Ground state of a quantum graph with one independent loop and five Dirichlet ends

The wires are AB, AC, BE, CD, EF, EG, FH, FK, GI, GJ, HK, AO, BO, CO, HO, KO of length 1. On each, the Hamiltonian is −d²/dx². At an end marked O, ψ = 0. At the vertices A to K, ψ is continuous and its outgoing slopes add up to zero. Bound the lowest level λ₁.

Bounds are rounded outwards (lower ones down, upper ones up), and the tabulated energies are rounded up. Gaps come from the printed bounds.

The total length is 16, and cutting CD, EG, GI or GJ would isolate a part from O, so rearrangement onto an interval with one free end gives λ₁ ≥ π²/1024 ≥ 0.00963.

The torsion function w solves −w″ = 1. Its vertex values, named after the vertices, obey Σ(own − neighbour's)/ℓ = Σℓ/2, summed over a vertex's wires, of lengths ℓ:

6A − 2B − 2C = 3
−2A + 6B − 2E = 3
−2A + 6C − 2D = 3
−2C + 2D = 1
−2B + 6E − 2F − 2G = 3
−2E + 6F − 2H − 2K = 3
−2E + 6G − 2I − 2J = 3
−2F + 6H − 2K = 3
−2G + 2I = 1
−2G + 2J = 1
−2F − 2H + 6K = 3

So (A, B, C, D, E, F, G, H, I, J, K) = (132, 185, 124, 153, 336, 255, 481, 171, 510, 510, 171)/58.

wire | ℓ | w, with x from the first end | maximum | ∫w | ∫w²
AB | 1 | 66/29 + 41x/29 − x²/2 | 3.190 at B | 2.816 | 8.00
AC | 1 | 66/29 + 21x/58 − x²/2 | 2.341 at x = 21/58 | 2.290 | 5.25
BE | 1 | 185/58 + 90x/29 − x²/2 | 168/29 at E | 4.575 | 21.49
CD | 1 | 62/29 + x − x²/2 | 2.638 at D | 2.471 | 6.13
EF | 1 | 168/29 − 26x/29 − x²/2 | 168/29 at E | 5.178 | 26.98
EG | 1 | 168/29 + 3x − x²/2 | 8.293 at G | 7.126 | 51.31
FH | 1 | 255/58 − 55x/58 − x²/2 | 4.397 at F | 3.756 | 14.28
FK | 1 | 255/58 − 55x/58 − x²/2 | 4.397 at F | 3.756 | 14.28
GI | 1 | 481/58 + x − x²/2 | 255/29 at I | 8.626 | 74.44
GJ | 1 | 481/58 + x − x²/2 | 255/29 at J | 8.626 | 74.44
HK | 1 | 171/58 + x/2 − x²/2 | 3.073 at x = 1/2 | 3.032 | 9.19
AO | 1 | 66/29 − 103x/58 − x²/2 | 66/29 at A | 1.221 | 1.92
BO | 1 | 185/58 − 78x/29 − x²/2 | 3.190 at B | 1.678 | 3.67
CO | 1 | 62/29 − 95x/58 − x²/2 | 62/29 at C | 1.152 | 1.71
HO | 1 | 171/58 − 71x/29 − x²/2 | 2.948 at H | 1.557 | 3.15
KO | 1 | 171/58 − 71x/29 − x²/2 | 2.948 at K | 1.557 | 3.15

For a positive function, the least value of −w″/w is a lower bound (Barta), so λ₁ ≥ 1/max w ≥ 0.1137. As a trial state, w gives λ₁ ≤ ∫w/∫w² ≈ 59.42/319.4, at most 0.1861.

Grounding one more vertex (ψ = 0 there) gives a lowest level of at most λ₂. The new torsion function peaks at 57/7 for A, 20/3 for B, 77/9 for C, 408/47 for D, 3 for E, 85/14 for F, 2.437 for G, 327/43 for H, 3.179 for I, 3.179 for J and 327/43 for K. With G grounded it has A = 92/55, B = 37/22, C = 101/55, D = 257/110, E = 103/55, F = 134/55, H = 433/220, I = 1/2, J = 1/2, K = 433/220 and peaks on FH and on FK, so Barta gives λ₂ ≥ 0.410.

The energy of w is 59.42/319.4 ≈ 0.1860, and its variance is 16/319.4 − 0.1860² ≈ 0.0155. Temple's bound is 0.1860 − 0.0155/(0.41 − 0.1860), so λ₁ ≥ 0.1168, above Barta's 0.1137. Each further step solves −v″ = w and replaces w by v. The table gives its energy and variance, and Temple's bound both with λ₂ ≥ 0.41 and with λ₂ ≥ 0.6, which an exact count of levels proves.

step | upper | variance | lower, with 0.41 | with 0.6 | smaller gap/upper | time so far
1 | 0.1861 | 0.0155 | 0.1168 | 0.1486 | 20% | <1 ms
2 | 0.1642 | 0.000765 | 0.1610 | 0.1624 | 1.1% | 3 ms
3 | 0.16256 | 5.5×10⁻⁵ | 0.16233 | 0.16243 | 0.080% | 5 ms
4 | 0.16244212 | 4.0×10⁻⁶ | 0.1624259 | 0.1624329 | 0.0057% | 8 ms